Three electrons in a box with a barrier, in one dimension

Three electrons (ħ = m = 1) move in the continuum between hard walls at x = ±2, in the potential v(x) = 2χ[−1, 0] + 0.5χ[0, 1], where χ is 1 on its interval and 0 elsewhere. They have the softened Coulomb repulsion w(r) = 2/√(r² + 1). E is the lowest doublet, and E′ the lowest quartet.

Bounds, including those on w, one-electron levels and Onsager's cost, are rounded outwards (lower ones down, upper ones up). Tabulated gaps and the percentage recovered come from the printed numbers.

The lowest one-electron levels are:
orbital | free wavenumber | energy to first order in v | certified at least
1 | (1/4)π | 0.308 + 1.023 | 1.046
2 | (1/2)π | 1.234 + 0.625 | 1.918
3 | (3/4)π | 2.776 + 0.492 | 3.284
4 | π | 4.935 + 0.625 | 5.672
Dropping w gives E ≥ 2 × 1.046 + 1.918 = 4.010, and w ≥ w(4) ≥ 0.485 for each of three pairs raises that to 5.465.

Onsager: w is positive definite, so the three electrons with countercharges 1.1, 1.1 and 0.8 at −1.25, 0.5 and 1.25 have energy ≥ 0, self-terms included. In place of their repulsion, v gains 1.1w(|x + 1.25|) + 1.1w(|x − 0.5|) + 0.8w(|x − 1.25|), at a cost of ½(3 + 1.1² + 1.1² + 0.8²)w(0) + 0.88w(0.75) + 1.21w(1.75) + 0.88w(2.5) ≤ 9.323. The new levels give E ≥ 2 × 5.353 + 5.858 − 9.323 = 7.241, recovering 87% of w's effect (about 3.71).

A preliminary trial state gives E ≤ 7.72. Bazley's inequality w ≥ P[P(w + c)⁻¹P]⁻¹P − c holds for any projection P and shift c > 0. If P keeps the orbital products with energy under the cutoff 7.72 + 3c, all others stay at or above 7.72, and a finite matrix gives the bound. Projected singly, the pairs in the orbitals (1,1,2), even or odd under exchange, would trade means for harmonic means:
pair | number | ⟨w⟩ | 1/⟨1/(w + 1)⟩ − 1
(1,1) even | 1 | 1.645 | 1.596
(1,2) odd | 1.5 | 1.154 − 0.134 ≈ 1.020 | 0.984
(1,2) even | 0.5 | 1.154 + 0.134 ≈ 1.288 | 1.204
First order is about 4.010 + 1.645 + 1.5 × 1.020 + 0.5 × 1.288 ≈ 7.829. The cutoff 10.72 keeps 15 doublets and gives 7.715. The best trial state's main configurations in the first eight orbitals have these uncertified weights.
orbitals | energy | in that matrix's lowest state | in the best trial state
(1,1,2) | 2 × 1.046 + 1.918 = 4.010 | 0.9559 | 0.9559
(1,1,3) | 2 × 1.046 + 3.284 = 5.376 | 0.0220 | 0.0220
(1,2,3) | 1.046 + 1.918 + 3.284 = 6.248 | 0.0150 | 0.0147
(1,1,4) | 2 × 1.046 + 5.672 = 7.764 | 0.0032 | 0.0032
(1,2,2) | 1.046 + 2 × 1.918 = 4.882 | 0.0021 | 0.0020
(2,3,3) | 1.918 + 2 × 3.284 = 8.486 | 0.0008 | 0.0008
(2,2,3) | 2 × 1.918 + 3.284 = 7.120 | 0.0004 | 0.0004
all others | – | 0.0006 | 0.0010

Rayleigh–Ritz gives upper bounds, and gaps are relative to w's effect, 3.71.
c | cutoff | states | lower | upper | gap | time
1 | 10.72 | 15 | 7.7150 | 7.7217 | 0.18% | 30 ms
3 | 16.72 | 39 | 7.71882 | 7.71922 | 0.011% | 30 ms
7 | 28.72 | 108 | 7.719013 | 7.719106 | 0.0025% | 40 ms
15 | 52.72 | 304 | 7.719021 | 7.719103 | 0.0022% | 70 ms
30 | 97.72 | 837 | 7.719022 | 7.719102 | 0.0022% | 0.36 s
At the fixed cutoff 52.72, c = 0.75 gives 7.719014, c = 7.5 gives 7.719020, c = 15 gives 7.719021 and c = 16.5 gives only the omitted states' 52.72 − 3 × 16.5 = 3.22. Altogether 7.719022 ≤ E ≤ 7.719102. Even without w, the enclosures of the orbital energies would leave a gap of 8.3×10⁻⁵.

The same method encloses the other state.
state | bound without w | main orbitals and weight | lower | upper | minus E
lowest quartet | 6.248 | (1,2,3), 99% | 9.654644 | 9.654737 | [1.935542, 1.935715]

Other repulsions give:
w | E | E′ − E
0.2/√(r² + 1) | [4.39279, 4.39289] | [2.20063, 2.20084]
0.5/√(r² + 1) | [4.95855, 4.95864] | [2.14912, 2.14932]
1/√(r² + 1) | [5.89013, 5.89022] | [2.07088, 2.07108]
3/√(r² + 1) | [9.51289, 9.51298] | [1.81908, 1.81927]